Branching on symmetry in a 2-RDM bound: two C–C π bonds and one C–H σ bond of cis-hex-3-ene-1,5-diyne with its C6–H10 bond stretched to 2.55 Å

cis-hex-3-ene-1,5-diyne (C₆H₄, SMILES C#C/C=C\C#C, with its heavy atoms numbered from the left), with its C6–H10 bond stretched from 1.05 to 2.55 Å. Bond lengths in Å: C3–C4 1.34; C5–C6 1.20. We keep 6 electrons in 6 atom-centred combinations of RHF/6-31G orbitals, and freeze the other 34. They are 1 = sp(C6→H10), 2 = s(H10), 3 = p(C3), 4 = p(C4), 5 = p(C5), 6 = p(C6).

H = Σ h_pq E_pq + ½ Σ (pq|rs)(E_pq E_rs − δ_qr E_ps), where E_pq = a_p†a_q + b_p†b_q, and a and b annihilate up and down electrons. Our bounds are for this finite model, defined by these rounded integrals, with h_pq = h_qp, (pq|rs) = (qp|rs) = (rs|pq) and all others zero. All energies are in millihartree.
h11 = −1947, h22 = −1281, h33 = −1270, h44 = −1465, h55 = −1672, h66 = −1786, h12 = −30, h34 = −149, h35 = 7, h36 = −3, h45 = −125, h46 = 14, h56 = −162
(11|11) = 658, (11|22) = 261, (11|33) = 130, (11|44) = 167, (11|55) = 294, (11|66) = 556, (22|22) = 641, (22|33) = 89, (22|44) = 104, (22|55) = 144, (22|66) = 210, (33|33) = 607, (33|44) = 330, (33|55) = 205, (33|66) = 144, (44|44) = 615, (44|55) = 322, (44|66) = 190, (55|55) = 653, (55|66) = 355, (66|66) = 631
(12|12) = 5, (15|15) = 4, (16|16) = 71, (26|26) = 1, (34|34) = 6, (45|45) = 4, (56|56) = 6
(11|12) = −12, (11|34) = −1, (11|35) = 1, (11|36) = 2, (11|45) = −5, (11|46) = 6, (11|56) = −17, (22|12) = −16, (22|45) = −1, (22|46) = 1, (22|56) = −3, (33|12) = −1, (33|34) = −12, (33|35) = 3, (33|36) = 3, (33|45) = −3, (33|56) = −2, (44|12) = −2, (44|34) = −13, (44|35) = 2, (44|45) = −6, (44|46) = 6, (44|56) = −6, (55|12) = −7, (55|34) = −5, (55|35) = 3, (55|45) = −6, (55|46) = 1, (55|56) = −10, (66|12) = −14, (66|34) = −1, (66|35) = 1, (66|36) = 3, (66|45) = −6, (66|46) = 6, (66|56) = −9
(12|56) = 1, (14|15) = −1, (14|16) = 2, (15|16) = −9, (15|26) = −1, (16|25) = 1, (16|26) = 1, (45|46) = −1, (46|56) = −1

We want a narrow window on the energy E of the lowest singlet. Does symmetry help more than further positivity conditions? The variational 2-RDM (two-electron reduced density matrix) lower bound, or bootstrap, is a semidefinite program. Its unknowns are the one- and two-body moments (expectation values), and it minimizes ⟨H⟩ under conditions that the true state meets. The moments that it finds, the minimizer, need not be those of any state. They can be taken real, and averaged over spin rotations and the changes of orbitals' signs that leave H unchanged. We start with the sum rules ⟨N⟩ = 6, ⟨E_pq N⟩ = 6⟨E_pq⟩ and ⟨S²⟩ = 0, and with ⟨O†O⟩ ≥ 0 for every O that removes two electrons (the P condition), adds two (Q) or moves one (G). Our plan from the start is to branch on a symmetry. In the first step we compare that with some cheap conditions, and then we set a target for the gap. At each later step we try further conditions, going on to larger ones, up to a limit, if none gains much. We shortlist them by their results, and from that list keep the cheapest that meets the target, or else the cheapest that gains at least two thirds as much as the best.

For orbital 1, say, α1 = a1†a1, β1 = b1†b1, α1′ = 1 − α1, n1 = E11, q1 = n1 − 1, S1 is its spin, and s1 projects on single occupation. A configuration lists the number of electrons in each orbital. The upper bound comes from a trial state, here the lowest singlet eigenvector, at −6533.062. Its main configurations, with their weights rounded down, are 111111 39.0%, 111102 9.2%, 112011 8.5%, 110211 8.5%, 111120 8.4%, 201111 3.2%. Numbers are computed in floating point unless they are called proved. Proved bounds are rounded outwards. Unproved energies and gains can be off by 1 in their last digit, as we round them so that they add up. Working uses the printed numbers, an expectation value given without working uses the unrounded moments, and a 0 may be a small number rounded.

Step 1. P, Q and G give −6540.874, which leaves a gap of 7.812. We show a few of the moments, rounded, in units of 10⁻⁴. We mostly pick ones that differ a lot from the trial state's, or that a test below depends on.
moment | meaning | trial state | minimizer
q1 | excess electrons in sp(C6→H10) | 480 | 769
q6 | excess electrons in p(C6) | 119 | −161
q1q2 | excess electrons in sp(C6→H10) times excess electrons in s(H10) | −1061 | −1119
S1·S3 | spin correlation of sp(C6→H10) and p(C3) | −273 | −439
S4·S5 | spin correlation of p(C4) and p(C5) | −644 | −913
E54 | an electron from p(C4) to p(C5) | 3070 | 3267
E61² | a pair from sp(C6→H10) to p(C6) | −40 | −225
Against the trial state, the minimizer changes the terms of H that move no electrons by −15.62. Among the others, it saves most on moving an electron from p(C4) to p(C5) (−5.76).

To find the numbered tests, we scan thousands of simple inequalities at the minimizer, and pick a few that it breaks, favouring short ones with a large estimated gain.

(1) X = q1 + q2, the electrons in sp(C6→H10) and s(H10) less 2, takes integer values, so X² ≥ X.
⟨X⟩ = ⟨q1 + q2⟩ = 769 + (−439) = 330
⟨X²⟩ = ⟨2 − s1 − s2 + 2 q1q2⟩ = 20000 − 8703 − 8930 + 2(−1119) = 129
⟨½X(X − 1)⟩ = ½(129) − ½(330) = −100.5, which is impossible. The trial state gives 3.8.

Erdahl's T1 condition is ⟨O†O + OO†⟩ ≥ 0 for any sum O of products of three annihilators. The three-body terms cancel. T2 is like T1, but for products of a creator followed by two annihilators. Braces limit O to some orbitals. Three sets in braces give the orbitals for each of O's three factors. Doublet or quartet limits O to that spin. We can ask that a few orbitals have a positive reduced density matrix, with only the electron numbers and spins that the other orbitals can complete. Its higher moments are new unknowns, shared with any other condition on those orbitals.
A condition's cost is its number of Lagrange multipliers: one for an equation or inequality, and r(r + 1)/2 for each spin block with r rows, which makes 2034 for P, Q and G. Its least eigenvalue is that of its matrix at the current minimizer, in the moments' units, with a row for each distinct product of operators. Its gain is the rise in the bound when we add it and solve again. A density matrix has a row for each allowed state. Higher moments are chosen to make the least eigenvalue as large as possible, even where kept conditions share them.
To search for good orbitals for a type of condition, we estimate the gains of many choices, solve with up to three of the most promising, and list the best. Other candidates may just take the orbitals of a numbered test. In all we solve with 10 conditions, and list 6.
condition | cost | least eigenvalue | gain
(1) for every choice of orbitals | 15 | – | 0.636
density matrix of {1,2} | 15 | −21 | 0.936
T1 on {1,2,6} | 37 | −86 | 1.302
T2 on {3,5,6}†{2}{1,2} | 51 | −95 | 1.124
density matrix of {1,2,6} | 105 | −10 | 3.284
doublet T1 on {1,2}{2,5}{2,4,6} | 171 | −111 | 1.959

Now consider symmetry. Every term of H changes the number of electrons in {1,2} by an even amount, so an eigenstate can be taken to have a definite parity there, which is that of the number of singly occupied orbitals.
{1,2} is even in the trial state, which requires s1 − s2 = 0. The minimizer has ⟨s1 − s2⟩ = 8703 − 8930 = −227, which shows that it mixes in the other parity.

We can add the density matrix of such a set with both parities, or branch: solve once with only its even states and once with only its odd ones, and take the lower of the two bounds.
orbitals | both parities | even | odd | gain
{1,2} | −6539.938 | −6539.271 | −6456.086 | 1.603
As planned, we branch on {1,2}, which gains less than the best of the conditions above, even though we put a low cap on their cost. The density matrix with both parities already gives 0.936 of that gain. Adding all of T1 instead would gain 6.248 at a cost of 2695. The odd branch is already above the trial state, so only the even one needs more work, and its gap is 6.209. We set a target of 0.7. From now on, a density matrix keeps only the states that can occur in that branch.

Step 2.
moment | meaning | trial state | minimizer
S1·S6 | spin correlation of sp(C6→H10) and p(C6) | 752 | 844
S3·S6 | spin correlation of p(C3) and p(C6) | −808 | −954
S4·S5 | spin correlation of p(C4) and p(C5) | −644 | −838
E54 | an electron from p(C4) to p(C5) | 3070 | 3188
E61E25 | electrons from sp(C6→H10) to p(C6) and from p(C5) to s(H10) | −2461 | −2647

The negative eigenvalues of the whole T1 matrix, over spin orbitals, add up to −2367 in those units, with most weight on products of the orbitals 156 (10%), 126 (9%), 125 (6%) and 234 (6%). Those of T2 add up to −11368, led by 1†12 (4%), 2†12 (4%), 1†26 (3%) and 6†12 (3%).

(2) This tests the amplitude for moving two electrons from sp(C6→H10) and p(C5) to s(H10) and p(C6) with the T2 operators u = a6†a1a2, v = b5†a2b2 and w = b6†b1a2, writing (u,v) for ⟨u†v + vu†⟩.
(u,u) = ⟨α1α2α6′ + α1′α2′α6⟩ = ⟨¼ + ¼ q1q2 − ¼ q1q6 − ¼ q2q6 + ⅓ S1·S2 − ⅓ S1·S6 − ⅓ S2·S6⟩ = 2500 + ¼(−1064) − ¼(−177) − ¼(173) + ⅓(−6633) − ⅓(844) − ⅓(−919) = 49
(v,v) = ⟨α2β2β5′ + α2′β2′β5⟩ = ⟨½ − ½ s2 − ½ q2q5⟩ = 5000 − ½(8935) − ½(−100) = 582.5
(w,w) = ⟨β1α2β6′ + β1′α2′β6⟩ = ⟨¼ + ¼ q1q2 − ¼ q1q6 − ¼ q2q6 − ⅓ S1·S2 − ⅓ S1·S6 + ⅓ S2·S6⟩ = 2500 + ¼(−1064) − ¼(−177) − ¼(173) − ⅓(−6633) − ⅓(844) + ⅓(−919) ≈ 3858
(u,v) = ⟨−a6†b2†b5a1⟩ = ⟨−⅙ E21E65 − ⅓ E61E25⟩ = −⅙(6033) − ⅓(−2647) ≈ −123
(u,w) = ⟨a1†b6†b1a6⟩ = ⟨−⅔ S1·S6⟩ = −⅔(844) ≈ −563
(v,w) = ⟨b2†b6†b5b1⟩ = ⟨⅙ E21E65 − ⅙ E61E25⟩ = ⅙(6033) − ⅙(−2647) ≈ 1447
For O = 5u − 3v + 2w, (O,O) = 25(49) + 9(582.5) + 4(3858) − 30(−123) + 20(−563) − 12(1447) = −3034.5, which is impossible. The trial state gives 1185.

T2′ extends T2 by letting each of its two squares add its own single annihilators, on any of the same orbitals, to O.
We solve with 10 conditions, and list 7.
condition | cost | least eigenvalue | gain
(2) with any coefficients | 6 | −83 | 0.680
T2 on {5,6}†{2}{1,2} | 24 | −100 | 0.859
T2′ on {6}†{1}{2} | 37 | −42 | 0.133
density matrix of {1,2,6} | 37 | −22 | 1.690
doublet T1 on {1,2}{1,5}{1,2,6} | 91 | −101 | 1.228
quartet T2 on {1,5,6}†{1,2}{2,5,6} | 120 | −115 | 0.783
T1 on {1}{1,4,6}{1,2,3,5} | 174 | −109 | 1.712
We keep the density matrix of {1,2,6}, and the gap falls to 4.519.

Step 3.
moment | meaning | trial state | minimizer
S1·S3 | spin correlation of sp(C6→H10) and p(C3) | −273 | −597
S1·S6 | spin correlation of sp(C6→H10) and p(C6) | 752 | 857
S2·S3 | spin correlation of s(H10) and p(C3) | 228 | 459
E54 | an electron from p(C4) to p(C5) | 3070 | 3207
E61E25 | electrons from sp(C6→H10) to p(C6) and from p(C5) to s(H10) | −2461 | −2551

The negative eigenvalues of T1 add up to −3407, led by 256 (9%), 134 (7%), 156 (7%) and 234 (5%). Those of T2 add up to −15142, led by 1†12 (3%), 1†56 (2%), 2†12 (2%) and 2†56 (2%).

(3) This tests the amplitude for moving two electrons from sp(C6→H10) and p(C5) to s(H10) and p(C6) with the T2 operators u = b5†a2b2, v = a6†a1a2, w = b6†b1a2 and x = b6†a2b2.
(u,u) = ⟨α2β2β5′ + α2′β2′β5⟩ = ⟨½ − ½ s2 − ½ q2q5⟩ = 583
(v,v) = ⟨α1α2α6′ + α1′α2′α6⟩ = ⟨¼ + ¼ q1q2 − ¼ q1q6 − ¼ q2q6 + ⅓ S1·S2 − ⅓ S1·S6 − ⅓ S2·S6⟩ = 142
(w,w) = ⟨β1α2β6′ + β1′α2′β6⟩ = ⟨¼ + ¼ q1q2 − ¼ q1q6 − ¼ q2q6 − ⅓ S1·S2 − ⅓ S1·S6 + ⅓ S2·S6⟩ = 3749
(x,x) = ⟨α2β2β6′ + α2′β2′β6⟩ = ⟨½ − ½ s2 − ½ q2q6⟩ = 454
(u,v) = ⟨−a6†b2†b5a1⟩ = ⟨−⅙ E21E65 − ⅓ E61E25⟩ = −141
(u,w) = ⟨b2†b6†b5b1⟩ = ⟨⅙ E21E65 − ⅙ E61E25⟩ = 1417
(u,x) = ⟨b6†b5 − b6†b5α2 − b6†b5β2⟩ = ⟨−½ E65q2⟩ = 270
(v,w) = ⟨a1†b6†b1a6⟩ = ⟨−⅔ S1·S6⟩ = −571
(v,x) = ⟨−a6†b2†b6a1⟩ = ⟨−⅙ E21 − ⅙ E21q6 − ⅓ E61E26⟩ = −50
(w,x) = ⟨−b2†b1α2 + b2†b1β6⟩ = ⟨⅙ E21 − ½ E21n2 + ⅙ E21q6 − ⅙ E61E26⟩ = 338
For O = 11u − 9v − 5w − 3x, (O,O) = 121(583) + 81(142) + 25(3749) + 9(454) − 198(−141) − 110(1417) − 66(270) + 90(−571) + 54(−50) + 30(338) = −9866, which is impossible. The trial state gives 6081. Mixing in 9866/15947 ≈ 62% of the trial state would repair it, so alone it can close at most that much of the gap.

We solve with 21 conditions, and list 10.
condition | cost | least eigenvalue | gain
(3) alone | 1 | – | 0.137
T2 on {1,2} | 39 | 47 | 0.000
doublet T1 on {3}{3,4,5}{3,5,6} | 55 | −44 | 0.541
density matrix of {3,4,5} | 105 | −3.9 | 0.551
T2′ on {5,6}†{1,2}{1,2} | 139 | −50 | 0.177
T1 on {1}{1,4,6}{1,2,3,5} | 174 | −96 | 0.671
T1 on {3,4,5,6} | 220 | −61 | 1.837
density matrices of {3,4,5}, {3,4,6} and {3,5,6} | 315 | −3.9 | 0.847
quartet T2 on {2,6}†{3,4,5,6}{1,2,4,5,6} | 406 | −42 | 0.508
T2 on {3,4,5} | 423 | −22 | 0.115
We keep T1 on {3,4,5,6}, and the gap falls to 2.682.

Step 4.
moment | meaning | trial state | minimizer
S1·S4 | spin correlation of sp(C6→H10) and p(C4) | 141 | 9
S2·S4 | spin correlation of s(H10) and p(C4) | −128 | −8
E54 | an electron from p(C4) to p(C5) | 3070 | 3150
E21E43 | electrons from sp(C6→H10) to s(H10) and from p(C3) to p(C4) | 5277 | 6179
E21E54 | electrons from sp(C6→H10) to s(H10) and from p(C4) to p(C5) | 1922 | 2987
Against the trial state, the minimizer changes the terms of H that move no electrons by −3.54. Among the others, it saves most on moving an electron from p(C4) to p(C5) (−2.37).

The negative eigenvalues of T1 add up to −3036, led by 256 (10%), 134 (8%), 113 (6%) and 156 (6%). Those of T2 add up to −13930, led by 2†13 (4%), 1†24 (3%), 2†14 (3%) and 1†12 (3%).

(4) This tests the amplitude for moving two electrons from sp(C6→H10) and p(C3) to s(H10) and p(C4) with the T2 operators u = b3†a2b2, v = b5†a1b1, w = b4†b1a2 and x = b6†a1b1.
(u,u) = ⟨α2β2β3′ + α2′β2′β3⟩ = ⟨½ − ½ s2 − ½ q2q3⟩ = 599
(v,v) = ⟨α1β1β5′ + α1′β1′β5⟩ = ⟨½ − ½ s1 − ½ q1q5⟩ = 519
(w,w) = ⟨β1α2β4′ + β1′α2′β4⟩ = ⟨¼ + ¼ q1q2 − ¼ q1q4 − ¼ q2q4 − ⅓ S1·S2 − ⅓ S1·S4 + ⅓ S2·S4⟩ = 4382
(x,x) = ⟨α1β1β6′ + α1′β1′β6⟩ = ⟨½ − ½ s1 − ½ q1q6⟩ = 649
(u,v) = 0
(u,w) = ⟨b2†b4†b3b1⟩ = ⟨⅙ E21E43 − ⅙ E41E23⟩ = 1535
(u,x) = 0
(v,w) = ⟨a2†b5†b4a1⟩ = ⟨⅓ E21E54 + ⅙ E51E24⟩ = 778
(v,x) = ⟨b6†b5 − b6†b5α1 − b6†b5β1⟩ = ⟨−½ E65q1⟩ = −257
(w,x) = ⟨a2†b6†b4a1⟩ = ⟨⅓ E21E64 + ⅙ E61E24⟩ = −45
For O = 5u + 3v − 2w + x, (O,O) = 25(599) + 9(519) + 4(4382) + 649 + 30(0) − 20(1535) + 10(0) − 12(778) + 6(−257) − 4(−45) = −3575, which is impossible. The trial state gives 2799. So alone it can close at most 3575/6374 ≈ 56% of the gap.

We solve with 12 conditions, and list 7.
condition | cost | least eigenvalue | gain
(4) alone | 1 | – | 0.019
(4) with any coefficients | 10 | −99 | 0.022
quartet T2 on {2,3,4,5,6}†{1,6}{2,6} | 120 | −6.5 | 0.014
T2′ on {3,5,6}†{1,2}{1,2} | 259 | −61 | 0.193
T2 on {1,2,3} | 423 | 23 | 0.000
T1 on {5,6}{1,4,6}{2,4,5,6} | 423 | −91 | 0.602
density matrix of {1,4,5,6} | 731 | −3.5 | 1.622
We keep the density matrix of {1,4,5,6}, and the gap falls to 1.060.

Step 5.
moment | meaning | trial state | minimizer
s2 | s(H10) singly occupied | 8936 | 8920
S1·S3 | spin correlation of sp(C6→H10) and p(C3) | −273 | −450
S2·S3 | spin correlation of s(H10) and p(C3) | 228 | 395
E21 | an electron from sp(C6→H10) to s(H10) | 5891 | 5908
E54 | an electron from p(C4) to p(C5) | 3070 | 3110

The negative eigenvalues of T1 add up to −1820, led by 134 (8%), 256 (8%), 123 (6%) and 126 (6%). Those of T2 add up to −7613, led by 2†12 (4%), 2†13 (4%), 1†12 (4%) and 2†34 (3%).

(5) This tests the amplitude for moving two electrons from s(H10) and p(C5) to sp(C6→H10) and p(C6) with the T2 operators u = b2†a1a2, v = b6†a1a6, w = b3†a1a3 and x = b6†a2a5.
(u,u) = ⟨α1α2β2′ + α1′α2′β2⟩ = ⟨½ s2 + ⅔ S1·S2⟩ = 109
(v,v) = ⟨α1α6β6′ + α1′α6′β6⟩ = ⟨½ s6 + ⅔ S1·S6⟩ = 3914
(w,w) = ⟨α1α3β3′ + α1′α3′β3⟩ = ⟨½ s3 + ⅔ S1·S3⟩ = 3152
(x,x) = ⟨α2α5β6′ + α2′α5′β6⟩ = ⟨¼ + ¼ q2q5 − ¼ q2q6 − ¼ q5q6 + ⅓ S2·S5 + ⅓ S2·S6 + ⅓ S5·S6⟩ = 1579
(u,v) = ⟨−a2†b6†b2a6⟩ = ⟨⅔ S2·S6⟩ = −623
(u,w) = ⟨−a2†b3†b2a3⟩ = ⟨⅔ S2·S3⟩ = 263
(u,x) = ⟨a1†b6†b2a5⟩ = ⟨⅙ E12E65 + ⅓ E62E15⟩ = −82
(v,w) = ⟨−a3†b6†b3a6⟩ = ⟨⅔ S3·S6⟩ = −547
(v,x) = ⟨a1†a6†a5a2⟩ = ⟨⅙ E12E65 − ⅙ E62E15⟩ = 1190
(w,x) = 0
For O = 18u + 3v − w − x, (O,O) = 324(109) + 9(3914) + 3152 + 1579 + 108(−623) − 36(263) − 36(−82) − 6(−547) − 6(1190) + 2(0) = −2385, which is impossible. The trial state gives 2704. So alone it can close at most 2385/5089 ≈ 47% of the gap.

We solve with 25 conditions, and list 10.
condition | cost | least eigenvalue | gain
(5) alone | 1 | – | 0.021
quartet T2 on {1,3,4,5,6}†{1,6}{2,6} | 120 | −6.7 | 0.025
T2′ on {3,5,6}†{1,2}{1,2} | 259 | −52 | 0.048
T1 on {1,6}{1,4,6}{2,3,5} | 345 | −52 | 0.072
T1 on {5,6}{1,4,6}{2,4,5,6} | 423 | −27 | 0.019
T2 on {1,2,3} | 423 | 15 | 0.000
density matrix of {2,3,4,5} | 731 | −0.97 | 0.435
T1 on {1,2,3,5,6} | 875 | −65 | 0.132
T2 on {1,2,3,4,6}†{1,2}{1,2,5} | 940 | −111 | 0.078
T1 on {1,2,4}{2,4,5}{1,2,3,6} | 1126 | −86 | 0.162
The last addition has cut the gain of T1 on {5,6}{1,4,6}{2,4,5,6} from 0.602 to 0.019. We keep the density matrix of {2,3,4,5}, and the gap falls to 0.625.

That meets the target. Without branching, the same additions and the density matrix of {1,2} with both parities would leave 0.772. For comparison, the even branch would leave 1.409 with all of T1 at a cost of 2695, or 0.212 with all of T2′ at a cost of 30201.

For the conditions that we kept, the Lagrange multipliers write H as a constant plus terms with nonnegative expectation values (a sum-of-squares certificate, too long to print). Rounding them and the trial state, checking in exact arithmetic and rounding the result outwards proves that the odd branch is at least −6456.087, and that −6533.688 ≤ E ≤ −6533.062.
Evaluating the certificate in the trial state shows where the remaining gap is, rounded so as to add up: 0.037 in P, 0.021 in Q, 0.327 in G, 0.099 in the density matrix of {1,2,6}, 0.011 in T1 on {3,4,5,6}, 0.055 in the density matrix of {1,4,5,6} and 0.075 in the density matrix of {2,3,4,5}. The other condition has under 0.001.